16 free fermions in a floor plan of eleven rectangles

A B · ·
C D · ·
E F G H
I J K ·

The lettered columns are 3, 1, 1 and 2 wide, and the rows, from the top, 2, 1, 3 and 3 high. Spinless fermions fill the lowest 16 levels λₙ of the continuum −∇² in their union, which has hard walls. Bound each level and the total energy. How sharp is Yang's inequality?

Bounds are rounded outwards (lower ones down, upper ones up). Gaps and percentages come from the printed bounds.

With area 48, the Li–Yau bound on the sum is 2π×16²/48 ≥ 33.51. Cutting the region into rectangles, and freeing each side that isn't entirely wall, lowers every level. A rectangle's levels are π² times the sum of (half-waves/length)² along x and y:

piece | size | hard on | levels/π²
ABCD | 4×3 | left, right, top | (1/4)² + (1/6)² = 13/144; (1/2)² + (1/6)² = 5/18; (1/4)² + (1/2)² = 5/16; too high: (1/2)² + (1/2)² = 1/2
EFGIJK | 5×6 | left, bottom | (1/10)² + (1/12)² = 61/3600; (1/10)² + (1/4)² = 29/400; (3/10)² + (1/12)² = 349/3600; (3/10)² + (1/4)² = 61/400; (1/10)² + (5/12)² = 661/3600; (1/2)² + (1/12)² = 37/144; (3/10)² + (5/12)² = 949/3600; (1/2)² + (1/4)² = 5/16; (1/10)² + (7/12)² = 1261/3600; (1/2)² + (5/12)² = 61/144; (3/10)² + (7/12)² = 1549/3600; (7/10)² + (1/12)² = 1789/3600; too high: (7/10)² + (1/4)² = 221/400
H | 2×3 | right, bottom, top | (1/4)² + (1/3)² = 25/144; too high: (1/4)² + (2/3)² = 73/144

Hard partitions raise every level:

piece | size | levels/π²
ABCDEFIJ | 4×9 | (1/4)² + (1/9)² = 97/1296; (1/4)² + (2/9)² = 145/1296; (1/4)² + (1/3)² = 25/144; (1/4)² + (4/9)² = 337/1296; (1/2)² + (1/9)² = 85/324; (1/2)² + (2/9)² = 97/324; (1/2)² + (1/3)² = 13/36; (1/4)² + (5/9)² = 481/1296; (1/2)² + (4/9)² = 145/324; (1/4)² + (2/3)² = 73/144; (1/2)² + (5/9)² = 181/324; (3/4)² + (1/9)² = 745/1296; (3/4)² + (2/9)² = 793/1296; too high: (1/4)² + (7/9)² = 865/1296
GH | 3×3 | (1/3)² + (1/3)² = 2/9; (1/3)² + (2/3)² = 5/9; (2/3)² + (1/3)² = 5/9; too high: (2/3)² + (2/3)² = 8/9
K | 1×3 | too high: 1 + (1/3)² = 10/9

Crouzeix–Raviart levels μₙ on triangles of diameter at most h give 1/λₙ ≤ 1/μₙ + (0.1893h)² (Liu). This proves λ₁₈ ≥ 6.1, which lets the Lehmann–Goerisch method turn 17 piecewise polynomial Ritz functions into lower bounds. Level by level, there are four lower bounds and two upper ones:

n | ≥ cut | ≥ enclosing 7×9 box | ≥ Liu | ≥ Lehmann | ≤ Ritz | ≤ partitioned
1 | 0.167 | 0.323 | 0.525 | 0.52791 | 0.52792 | 0.739
2 | 0.715 | 0.688 | 0.984 | 0.98892 | 0.98893 | 1.105
3 | 0.891 | 0.927 | 1.345 | 1.35507 | 1.35509 | 1.714
4 | 0.956 | 1.293 | 1.634 | 1.64350 | 1.64351 | 2.194
5 | 1.505 | 1.298 | 2.141 | 2.15529 | 2.15530 | 2.567
6 | 1.713 | 1.902 | 2.401 | 2.42014 | 2.42015 | 2.590
7 | 1.812 | 1.934 | 2.510 | 2.53342 | 2.53344 | 2.955
8 | 2.535 | 2.150 | 3.071 | 3.10197 | 3.10199 | 3.565
9 | 2.601 | 2.300 | 3.429 | 3.46660 | 3.46662 | 3.664
10 | 2.741 | 2.755 | 3.652 | 3.69839 | 3.69842 | 4.417
11 | 3.084 | 2.909 | 3.808 | 3.85591 | 3.85594 | 5.004
12 | 3.084 | 3.247 | 4.280 | 4.33567 | 4.33570 | 5.484
13 | 3.457 | 3.344 | 4.682 | 4.75155 | 4.75170 | 5.484
14 | 4.180 | 3.710 | 4.866 | 4.94551 | 4.94566 | 5.514
15 | 4.246 | 3.762 | 5.096 | 5.18041 | 5.18066 | 5.674
16 | 4.904 | 3.851 | 5.526 | 5.62262 | 5.62330 | 6.040

Below, bracketing sums the cut and partitioned columns, and the finer Liu row and the last row sum theirs. The other rows are separate runs. Rows with a polynomial degree use Lehmann–Goerisch and Ritz, on meshes that are plain or graded towards the re-entrant corners. Liu's totals are compared with the last upper bound.

method | size | total ≥ | total ≤ | gap/upper | time
bracketing | 3 and 3 pieces | 38.5 | 58.8 | 35% | –
Liu, h = 1.0 | 470 edges | 42.46 | – | 16% | 70 ms
Liu, h = 0.25 | 7784 edges | 49.95 | – | 1.3% | 1.3 s
degree 2 | 143 functions | no bound, as Ritz value 17 is 6.351 | 52.64 | – | 7 ms
degree 3 | 337 functions | 48.4 | 50.8 | 4.7% | 20 ms
degree 3, graded | 541 functions | 49.1 | 50.8 | 3.3% | 40 ms
degree 5, graded | 2131 functions | 50.5828 | 50.5844 | 0.0032% | 0.2 s

In the plane, Yang's second inequality limits each level to three times the mean of those before it. For n = 2 to 16, the Ritz values make that at most 1.59, 2.28, 2.88, 3.39, 4.01, 4.55, 4.99, 5.53, 6.07, 6.57, 7.03, 7.53, 8.04, 8.53, 9.00. It comes closest at n = 5, where Lehmann's bound is 64% of the limit.